Bounding an observable with 2-RDM conditions: one O–F σ bond and three lone pairs of oxygen difluoride with its O–F3 bond stretched to 1.55 Å

Oxygen difluoride (F₂O, SMILES FOF, with its heavy atoms numbered from the left), with its O–F3 bond stretched from 1.37 to 1.55 Å. We keep 8 electrons in 7 localized RHF/cc-pVDZ orbitals, and freeze the other 18. Filled in the mean field: 1 = s(O), 2 = σ(O–F3), 3 = p(F3), 4 = p(O). Empty: 5 = σ*(O–F3), 6 = outer π(O–F3), 7 = outer π′(O–F3). Outer orbitals lie beyond the valence shells.

H = Σ h_pq E_pq + ½ Σ (pq|rs)(E_pq E_rs − δ_qr E_ps), where E_pq = a_p†a_q + b_p†b_q, and a and b annihilate up and down electrons. Our bounds are for this finite model, defined by these rounded integrals, with h_pq = h_qp, (pq|rs) = (qp|rs) = (rs|pq) and all others zero. Repulsion integrals under 15 were replaced by their mean field. All energies are in millihartree.
h11 = −5119, h22 = −4826, h33 = −4105, h44 = −4634, h55 = −4416, h66 = −2723, h77 = −2180, h12 = −262, h15 = −181, h25 = −234, h34 = −56, h36 = 291, h37 = −483, h46 = 649, h47 = 493, h67 = −192
(11|11) = 884, (11|22) = 521, (11|33) = 307, (11|44) = 791, (11|55) = 596, (11|66) = 531, (11|77) = 396, (22|22) = 710, (22|33) = 630, (22|44) = 533, (22|55) = 667, (22|66) = 488, (22|77) = 490, (33|33) = 923, (33|44) = 320, (33|55) = 580, (33|66) = 450, (33|77) = 580, (44|44) = 841, (44|55) = 591, (44|66) = 558, (44|77) = 414, (55|55) = 678, (55|66) = 500, (55|77) = 482, (66|66) = 475, (66|77) = 424, (77|77) = 462
(12|12) = 48, (14|14) = 148, (15|15) = 80, (16|16) = 28, (23|23) = 31, (24|24) = 23, (25|25) = 246, (35|35) = 24, (36|36) = 65, (37|37) = 112, (45|45) = 28, (46|46) = 111, (47|47) = 46, (57|57) = 17, (67|67) = 128
(11|12) = −15, (11|15) = −35, (11|25) = 208, (11|37) = 18, (11|46) = −180, (11|47) = −92, (11|67) = 140, (22|12) = 47, (22|15) = 68, (22|25) = −50, (22|36) = −67, (22|37) = 108, (22|46) = −69, (22|47) = −70, (22|67) = −48, (33|15) = 57, (33|25) = −237, (33|36) = −156, (33|37) = 193, (33|47) = −31, (33|67) = −205, (44|12) = 20, (44|25) = 200, (44|37) = 19, (44|46) = −191, (44|47) = −107, (44|67) = 149, (55|12) = 27, (55|15) = 44, (55|36) = −66, (55|37) = 104, (55|46) = −106, (55|47) = −81, (66|15) = 18, (66|25) = 41, (66|36) = −28, (66|37) = 55, (66|46) = −83, (66|47) = −57, (66|67) = 27, (77|15) = 29, (77|25) = −66, (77|36) = −66, (77|37) = 86, (77|46) = −35, (77|47) = −34, (77|67) = −67
(12|15) = 59, (12|25) = 16, (12|47) = −17, (14|16) = −40, (14|24) = 20, (14|27) = −17, (14|45) = 19, (14|57) = −23, (15|47) = −21, (15|67) = −20, (23|35) = −26, (24|45) = 24, (25|36) = 71, (25|37) = −79, (25|46) = −78, (25|47) = −37, (25|67) = 138, (36|37) = −82, (36|67) = 52, (37|67) = −54, (46|47) = 63, (46|67) = −52, (47|67) = −15

We want two-sided bounds on A = S1·S2, the spin correlation of s(O) and σ(O–F3), in the lowest singlet. Which conditions matter for it? The variational 2-RDM (two-electron reduced density matrix) lower bound, or bootstrap, is a semidefinite program. Its unknowns are the one- and two-body moments (expectation values), and it minimizes ⟨H⟩ under conditions that the true state meets. The moments that it finds, the minimizer, need not be those of any state. They can be taken real, and averaged over spin rotations and the changes of orbitals' signs that leave H unchanged. We start with the sum rules ⟨N⟩ = 8, ⟨E_pq N⟩ = 8⟨E_pq⟩ and ⟨S²⟩ = 0, and with ⟨O†O⟩ ≥ 0 for every O that removes two electrons (the P condition), adds two (Q) or moves one (G). To bound A, we minimize ⟨A⟩ or ⟨−A⟩ instead, with the ceiling ⟨H⟩ ≤ −22199.15, which is just above the energy of multireference CISD (up to two electrons moved from 2222000, 2022200 or 2121110). We build several such CI states with the help of the exact eigenvector, and pick one with a small error. At each step we try further conditions, going on to larger ones, up to a limit, if none gains much. We shortlist them by their results, and from that list keep the cheapest that narrows the range at least nine tenths as much as the best. Tables also give the gain in the energy bound.

For orbital 1, say, α1 = a1†a1, β1 = b1†b1, α1′ = 1 − α1, n1 = E11, m1 = 2 − n1, S1 is its spin, and z1, s1 and d1 project on zero, single and double occupation. A configuration lists the number of electrons in each orbital. We compare with a trial state, here the lowest singlet eigenvector, at −22199.419. Its main configurations, with their weights rounded down, are 2222000 93.9%, 2022200 4.0%, 2121110 0.29%, 1122200 0.29%, 2112110 0.21%, 2112101 0.19%. Numbers are computed in floating point unless they are called proved. Proved bounds are rounded outwards. Unproved energies and gains can be off by 1 in their last digit, as we round them so that they add up. Working uses the printed numbers, an expectation value given without working uses the unrounded moments, and a 0 may be a small number rounded.

The trial state has ⟨A⟩ = −0.00226. Adding λA to H, made Hermitian, would change its energy by λ⟨A⟩ − ½χλ² to second order, with χ = 0.00296 per hartree. So actual states with a small extra energy g can shift ⟨A⟩ by about √(2χg). P, Q and G bound the energy by −22205.152, which is g = 6.002 below the ceiling, and that suggests a range of ±0.00596. Diagonalizing H + λA for all λ shows that actual singlet states within that g shift it by −0.00987 and +0.00258 at most.

Step 1. The range is −0.01351 to 0.00196, a width of 0.01547. We always look at the end that is further from the trial state's value. Here that is the lower end, the minimizer of ⟨A⟩. We show a few of the moments, rounded, in units of 10⁻⁴. We mostly pick ones that differ a lot from the trial state's, or that A or a test below depends on.
moment | meaning | trial state | minimizer
n5 | electrons in σ*(O–F3) | 1022 | 1462
z1 | s(O) empty | 16 | 26
m2n5 | holes in σ(O–F3) times electrons in σ*(O–F3) | 1790 | 2296
S1·S2 | spin correlation of s(O) and σ(O–F3) | −23 | −135
E21 | an electron from s(O) to σ(O–F3) | 186 | 414
E52² | a pair from σ(O–F3) to σ*(O–F3) | −3945 | −4139
E51E52 | electrons from s(O) to σ*(O–F3) and from σ(O–F3) to σ*(O–F3) | 750 | 1472
Against the trial state, the minimizer changes the terms of H that move no electrons by +28.71. Among the others, it saves most on moving an electron from s(O) to σ(O–F3) (−8.86), then a pair from σ(O–F3) to σ*(O–F3) (−4.77), then an electron from σ(O–F3) to σ*(O–F3) (−3.52).
With K = n5 + n6 + n7 electrons excited, ⟨K(K − 1)⟩/⟨K⟩ would be 1 for double excitations alone. It is 1.03 in the trial state and 1.31 in the minimizer, whose excitations come in larger bunches.

In the first two steps we search separately for broken equations ⟨[H, E_pq]⟩ = 0, and may reserve a numbered test for one of them, even if other kinds of test promise more. To find the other numbered tests, we scan thousands of simple inequalities at the minimizer, and pick a few that it breaks, favouring short ones with a large estimated gain.

(1) An eigenstate's energy doesn't change to first order when σ(O–F3) is rotated into s(O), so ⟨[H, E12]⟩ = 0. We write out the commutator's largest terms, with the moments as plain numbers, and add the others last.
⟨[H, E12]⟩ = ⟨210 m2 − 166 E51E52 − 343 E21 − 166 E51E25 − 27 m2n5 − 71 E21n5 − 210 m1 + …⟩ = 210(0.1169) − 166(0.1472) − 343(0.0414) − 166(−0.0406) − 27(0.2296) − 71(0.0834) − 210(0.023) + 8.2 ≈ −16.1, which is impossible.

Erdahl's T2 condition is ⟨O†O + OO†⟩ ≥ 0 for any sum O of products of a creator followed by two annihilators. The three-body terms cancel.
(2) This tests the amplitude for moving an electron from σ(O–F3) to σ*(O–F3) with the T2 operators u = b1†a1a2, v = b1†a1a5 and w = b5†a2a5, writing (u,v) for ⟨u†v + vu†⟩.
(u,u) = ⟨α1β1′α2 + α1′β1α2′⟩ = ⟨½ m1 − z1 + ⅔ S1·S2⟩ = ½(230) − 26 + ⅔(−135) = −1, which is already impossible
(v,v) = ⟨α1β1′α5 + α1′β1α5′⟩ = ⟨½ m1 − z1 + ⅔ S1·S5⟩ = ½(230) − 26 + ⅔(−12) = 81
(w,w) = ⟨α2α5β5′ + α2′α5′β5⟩ = ⟨½ n5 − d5 + ⅔ S2·S5⟩ = ½(1462) − 686 + ⅔(−31) ≈ 24.3
(u,v) = ⟨−a5†a2α1′ + a5†a2β1′⟩ = ⟨⅙ E52m1 − ⅓ E51E12⟩ = ⅙(41) − ⅓(−42) ≈ 20.8
(u,w) = ⟨a1†b5†b1a5⟩ = ⟨−⅔ S1·S5⟩ = −⅔(−12) = 8
(v,w) = ⟨−a1†b5†b1a2⟩ = ⟨⅙ E52m1 − ⅓ E51E12⟩ = ⅙(41) − ⅓(−42) ≈ 20.8
For O = 5u − v − w, (O,O) = 25(−1) + 81 + 24.3 − 10(20.8) − 10(8) + 2(20.8) ≈ −166, which is impossible. The trial state gives 14.5.

(3) An odd number of electrons in σ(O–F3) and σ*(O–F3) leaves a net spin. With Y = m2 − n5 + 1 and T = 2 S1 + S2 + S5, Y + 2Tz is odd, so its square is at least 1, and averaging over rotations gives 3Y² + 4T² ≥ 3.
⟨Y²⟩ = ⟨1 + 3 m2 − n5 + 2 z2 + 2 d5 − 2 m2n5⟩ = 10000 + 3(1169) − 1462 + 2(470) + 2(686) − 2(2296) = 9765
⟨T²⟩ = ⟨3 s1 + ¾ s2 + ¾ s5 + 4 S1·S2 + 4 S1·S5 + 2 S2·S5⟩ = 3(178) + ¾(230) + ¾(89) + 4(−135) + 4(−12) + 2(−31) ≈ 123
⟨3Y² + 4T² − 3⟩ = 3(9765) + 4(123) − 30000 = −213, which is impossible. The trial state gives 0.9.

T1 is like T2, but for products of three annihilators. Braces limit O to some orbitals. Three sets in braces give the orbitals for each of O's three factors. Doublet or quartet limits O to that spin. We can ask that a few orbitals have a positive reduced density matrix, with only the electron numbers and spins that the other orbitals can complete. Its higher moments are new unknowns, shared with any other condition on those orbitals. A triangle inequality says that the probabilities of an occupation pattern on three spin orbitals and of its opposite have a nonnegative sum. The Brillouin conditions are ⟨[H, E_pq]⟩ = 0, which holds in any eigenstate.
A condition's cost is its number of Lagrange multipliers: one for an equation or inequality, and r(r + 1)/2 for each spin block with r rows, which makes 3724 for P, Q and G.
To search for good orbitals for a type of condition, we estimate the gains of many choices for the end that we look at, solve with up to three of the most promising, and list the best for that end. Other candidates may just take the orbitals of a numbered test. In all we solve with 13 conditions, and list 9.
condition | cost | energy gain | least ⟨A⟩ | greatest ⟨A⟩ | width
(3) alone | 1 | 0.099 | −0.01313 | 0.00196 | 0.01509
(2) alone | 1 | 0.000 | −0.01318 | 0.00196 | 0.01514
(1) alone | 1 | 0.000 | −0.01144 | 0.00172 | 0.01316
Brillouin conditions | 21 | 0.000 | −0.01118 | 0.00169 | 0.01287
quartet T1 on {1,4,5,6,7} | 55 | 0.877 | −0.01259 | 0.00135 | 0.01394
density matrix of {1,2,5} | 105 | 0.197 | −0.01294 | 0.00131 | 0.01425
quartet T2 on {3,6,7}†{3,6,7}{4,6,7} | 171 | 0.330 | −0.01286 | 0.00175 | 0.01461
T1 on {1,4,6,7} | 220 | 0.539 | −0.01289 | 0.00162 | 0.01451
all triangle inequalities | 728 | 0.023 | −0.01339 | 0.00196 | 0.01535
The Brillouin conditions close 0% of the energy gap, but 17% of the range. We keep the Brillouin conditions.

Step 2. We look at the lower end, the minimizer of ⟨A⟩.
moment | meaning | trial state | minimizer
n5 | electrons in σ*(O–F3) | 1022 | 1454
n6n7 | electrons in outer π(O–F3) times electrons in outer π′(O–F3) | 23 | 133
S1·S2 | spin correlation of s(O) and σ(O–F3) | −23 | −112
E52² | a pair from σ(O–F3) to σ*(O–F3) | −3945 | −4305
E76² | a pair from outer π(O–F3) to outer π′(O–F3) | 24 | 26
⟨K(K − 1)⟩/⟨K⟩ is 1.38, against 1.03 in the trial state.

(4) An orbital that is empty or doubly occupied acts as a spin ½ (Anderson's pseudospin), which adding a pair flips. W = ¼[(n6 − 1)(n7 − 1) + (E67² + E76²)] is a product of the pseudospins of outer π(O–F3) and outer π′(O–F3). It is ¼ or −¾ if neither is singly occupied, and otherwise 0. So W ≤ ¼(1 − s6).
⟨¼(1 − s6) − W⟩ = ⟨¼ n7 + ½ d6 − ¼ n6n7 − ½ E76²⟩ = ¼(99) + ½(35) − ¼(133) − ½(26) = −4, which is impossible. The trial state gives 10.9.

(5) An odd number of electrons in σ(O–F3) leaves a net spin. With Y = m2 − 1 and T = 2 S1 + S2, Y + 2Tz is odd, so 3Y² + 4T² ≥ 3.
⟨Y²⟩ = ⟨1 − m2 + 2 z2⟩ = 10000 − 1210 + 2(508) = 9806
⟨T²⟩ = ⟨3 s1 + ¾ s2 + 4 S1·S2⟩ = 3(139) + ¾(195) + 4(−112) ≈ 115
⟨3Y² + 4T² − 3⟩ = 3(9806) + 4(115) − 30000 = −122, which is impossible. The trial state gives 50.

We solve with 12 conditions, and list 8.
condition | cost | energy gain | least ⟨A⟩ | greatest ⟨A⟩ | width
(4) alone | 1 | 0.000 | −0.01117 | 0.00169 | 0.01286
density matrix of {1,2} | 15 | 0.000 | −0.01106 | 0.00120 | 0.01226
(5) for every choice of orbitals | 42 | 0.000 | −0.01106 | 0.00169 | 0.01275
(4) for every choice of orbitals | 42 | 0.000 | −0.01117 | 0.00169 | 0.01286
T2 on {6,7}†{3,4}{6,7} | 172 | 0.229 | −0.01079 | 0.00148 | 0.01227
density matrices of {1,2,5} and {3,6,7} | 210 | 0.369 | −0.01009 | 0.00075 | 0.01084
doublet T1 on {4,6}{4,7}{1,2,5} | 231 | 0.977 | −0.00985 | 0.00138 | 0.01123
T1 on {1,3,4,6,7} | 875 | 0.951 | −0.00961 | 0.00092 | 0.01053
We keep T1 on {1,3,4,6,7}.

Step 3. We look at the lower end, the minimizer of ⟨A⟩.
moment | meaning | trial state | minimizer
m2 | holes in σ(O–F3) | 934 | 1198
n5 | electrons in σ*(O–F3) | 1022 | 1413
z2 | σ(O–F3) empty | 413 | 514
S1·S2 | spin correlation of s(O) and σ(O–F3) | −23 | −96
E52² | a pair from σ(O–F3) to σ*(O–F3) | −3945 | −4342
⟨K(K − 1)⟩/⟨K⟩ is 1.33, against 1.03 in the trial state.

(6) This tests the spins and occupations of s(O), σ(O–F3) and σ*(O–F3) with the T2 operators u = b1†a1a5 and v = b2†a2a5.
(u,u) = ⟨α1β1′α5 + α1′β1α5′⟩ = ⟨½ m1 − z1 + ⅔ S1·S5⟩ = ½(162) − 14 + ⅔(−5) ≈ 64
(v,v) = ⟨α2β2′α5 + α2′β2α5′⟩ = ⟨½ m2 − z2 + ⅔ S2·S5⟩ = ½(1198) − 514 + ⅔(−41) ≈ 58
(u,v) = ⟨−a1†b2†b1a2⟩ = ⟨⅔ S1·S2⟩ = ⅔(−96) = −64
For O = u + v, (O,O) = 64 + 58 + 2(−64) = −6, which is impossible. The trial state gives 0.

T2′ extends T2 by letting each of its two squares add its own single annihilators, on any of the same orbitals, to O.
We solve with 21 conditions, and list 9.
condition | cost | energy gain | least ⟨A⟩ | greatest ⟨A⟩ | width
(6) alone | 1 | 0.001 | −0.00954 | 0.00092 | 0.01046
T2 on {1,2}†{5}{1,2} | 46 | 0.002 | −0.00954 | 0.00069 | 0.01023
T1 on {2,3,6,7} | 220 | 0.079 | −0.00956 | 0.00090 | 0.01046
T1 on {4,6}{4,7}{1,2,5} | 276 | 0.920 | −0.00826 | 0.00054 | 0.00880
density matrix of {3,4,6,7} | 902 | 1.187 | −0.00792 | 0.00031 | 0.00823
T2′ on {5,6,7}†{6,7}{2,3,4} | 1347 | 0.136 | −0.00935 | 0.00086 | 0.01021
T2 on {4,6,7}†{2,5}{3,4,6,7} | 1476 | 0.167 | −0.00929 | 0.00085 | 0.01014
T1 on {1,2,4,5,6,7} | 2695 | 1.068 | −0.00813 | 0.00044 | 0.00857
T2 on {2,4,5,6,7}†{4,5}{1,5,6,7} | 3480 | 0.017 | −0.00946 | 0.00091 | 0.01037
We keep the density matrix of {3,4,6,7}.

Step 4. We look at the lower end, the minimizer of ⟨A⟩.
moment | meaning | trial state | minimizer
m2 | holes in σ(O–F3) | 934 | 1185
n5 | electrons in σ*(O–F3) | 1022 | 1370
S1·S2 | spin correlation of s(O) and σ(O–F3) | −23 | −79
E21 | an electron from s(O) to σ(O–F3) | 186 | 293
E52² | a pair from σ(O–F3) to σ*(O–F3) | −3945 | −4355
⟨K(K − 1)⟩/⟨K⟩ is 1.22, against 1.03 in the trial state.

The stability condition is ⟨[O†, [H, O]]⟩ ≥ 0 for every combination O of the E_pq, which keeps N and S and so can't lower the energy.
We solve with 23 conditions, and list 10. From a long list like this one we also drop some at random, but never the best of all for that end.
condition | cost | energy gain | least ⟨A⟩ | greatest ⟨A⟩ | width
T2′ on {1,2,5} | 606 | 0.024 | −0.00773 | 0.00011 | 0.00784
T2 on {1,2,4}†{1,2}{2,5,7} | 681 | 0.022 | −0.00771 | 0.00017 | 0.00788
all triangle inequalities | 728 | 0.000 | −0.00792 | 0.00031 | 0.00823
density matrix of {1,2,5,6} | 902 | 0.280 | −0.00759 | −0.00008 | 0.00751
stability condition | 1225 | 0.000 | −0.00792 | 0.00031 | 0.00823
T2′ on {1,2,4,7}†{2,5}{1,2,4} | 1695 | 0.035 | −0.00768 | 0.00009 | 0.00777
T1 on {1,2,4,5,6,7} | 2695 | 0.722 | −0.00713 | 0.00004 | 0.00717
T2′ on {1,2,4,5} | 2928 | 0.066 | −0.00770 | 0.00007 | 0.00777
all of T1 | 6958 | 1.373 | −0.00619 | −0.00020 | 0.00599
T2′ on {1,2,3,4,5,6,7}†{2,5,6}{1,2,4,5} | 13951 | 0.515 | −0.00732 | −0.00011 | 0.00721
We keep all of T1.

Step 5. We look at the lower end, the minimizer of ⟨A⟩.
moment | meaning | trial state | minimizer
m2 | holes in σ(O–F3) | 934 | 1157
n5 | electrons in σ*(O–F3) | 1022 | 1298
z2 | σ(O–F3) empty | 413 | 506
S1·S2 | spin correlation of s(O) and σ(O–F3) | −23 | −62
E52² | a pair from σ(O–F3) to σ*(O–F3) | −3945 | −4336

(7) This tests the amplitude for moving an electron from σ(O–F3) to σ*(O–F3) with the T2 operators u = b1†a1a2, v = b2†a2a5 and w = b2†a1a2.
(u,u) = ⟨α1β1′α2 + α1′β1α2′⟩ = ⟨½ m1 − z1 + ⅔ S1·S2⟩ = ½(117) − 16 + ⅔(−62) ≈ 1.2
(v,v) = ⟨α2β2′α5 + α2′β2α5′⟩ = ⟨½ m2 − z2 + ⅔ S2·S5⟩ = ½(1157) − 506 + ⅔(−46) ≈ 42
(w,w) = ⟨α1α2β2′ + α1′α2′β2⟩ = ⟨½ m2 − z2 + ⅔ S1·S2⟩ = ½(1157) − 506 + ⅔(−62) ≈ 31
(u,v) = ⟨a5†b1†b2a1⟩ = ⟨−⅙ E52m1 + ⅓ E51E12⟩ = −⅙(20) + ⅓(−20) = −10
(u,w) = ⟨−b2†b1 + b2†b1α1′ + b2†b1α2′⟩ = ⟨−½ E21 + ½ m2E21 + ½ E21m1⟩ = −½(276) + ½(247) + ½(39) = 5
(v,w) = ⟨a5†a1α2′ − a5†a1β2′⟩ = ⟨−⅙ E51m2 + ⅓ E52E21⟩ = −⅙(23) + ⅓(−23) = −11.5
For O = 10u + 2v − w, (O,O) = 100(1.2) + 4(42) + 31 + 40(−10) − 20(5) − 4(−11.5) = −135, which is impossible. The trial state gives 134.

We solve with 10 conditions, and list 6.
condition | cost | energy gain | least ⟨A⟩ | greatest ⟨A⟩ | width
(7) with any coefficients | 6 | 0.000 | −0.00613 | −0.00020 | 0.00593
all triangle inequalities | 728 | 0.000 | −0.00619 | −0.00020 | 0.00599
density matrices of {1,2,4,5} and {1,2,5,6} | 1804 | 0.187 | −0.00599 | −0.00041 | 0.00558
T2′ on {1,2,4,5} | 2928 | 0.029 | −0.00610 | −0.00030 | 0.00580
T2 on {1,2,5}†{1,3,6}{1,2,5,7} | 2976 | 0.030 | −0.00609 | −0.00025 | 0.00584
T2 on {1,2,4,5}†{1,2,5}{2,3,5,6,7} | 6636 | 0.051 | −0.00606 | −0.00032 | 0.00574
We keep the density matrices of {1,2,4,5} and {1,2,5,6}.

In one more step we solve with 9 conditions, but the one that we would keep narrows the range by only 2%. We stop without it.

For comparison, we add whole conditions to P, Q and G in place of ours.
condition | cost | energy gap | width | width with the Brillouin conditions too
all of T1 | 6958 | 2.597 | 0.00886 | 0.00668
all of T2′ | 74781 | 0.168 | 0.00324 | 0.00222

For the conditions that we kept, the Lagrange multipliers write A and −A as constants plus terms with nonnegative expectation values (sum-of-squares certificates, too long to print). Rounding them and the trial state, checking in exact arithmetic and rounding the result outwards proves −0.00600 ≤ ⟨A⟩ ≤ −0.00040.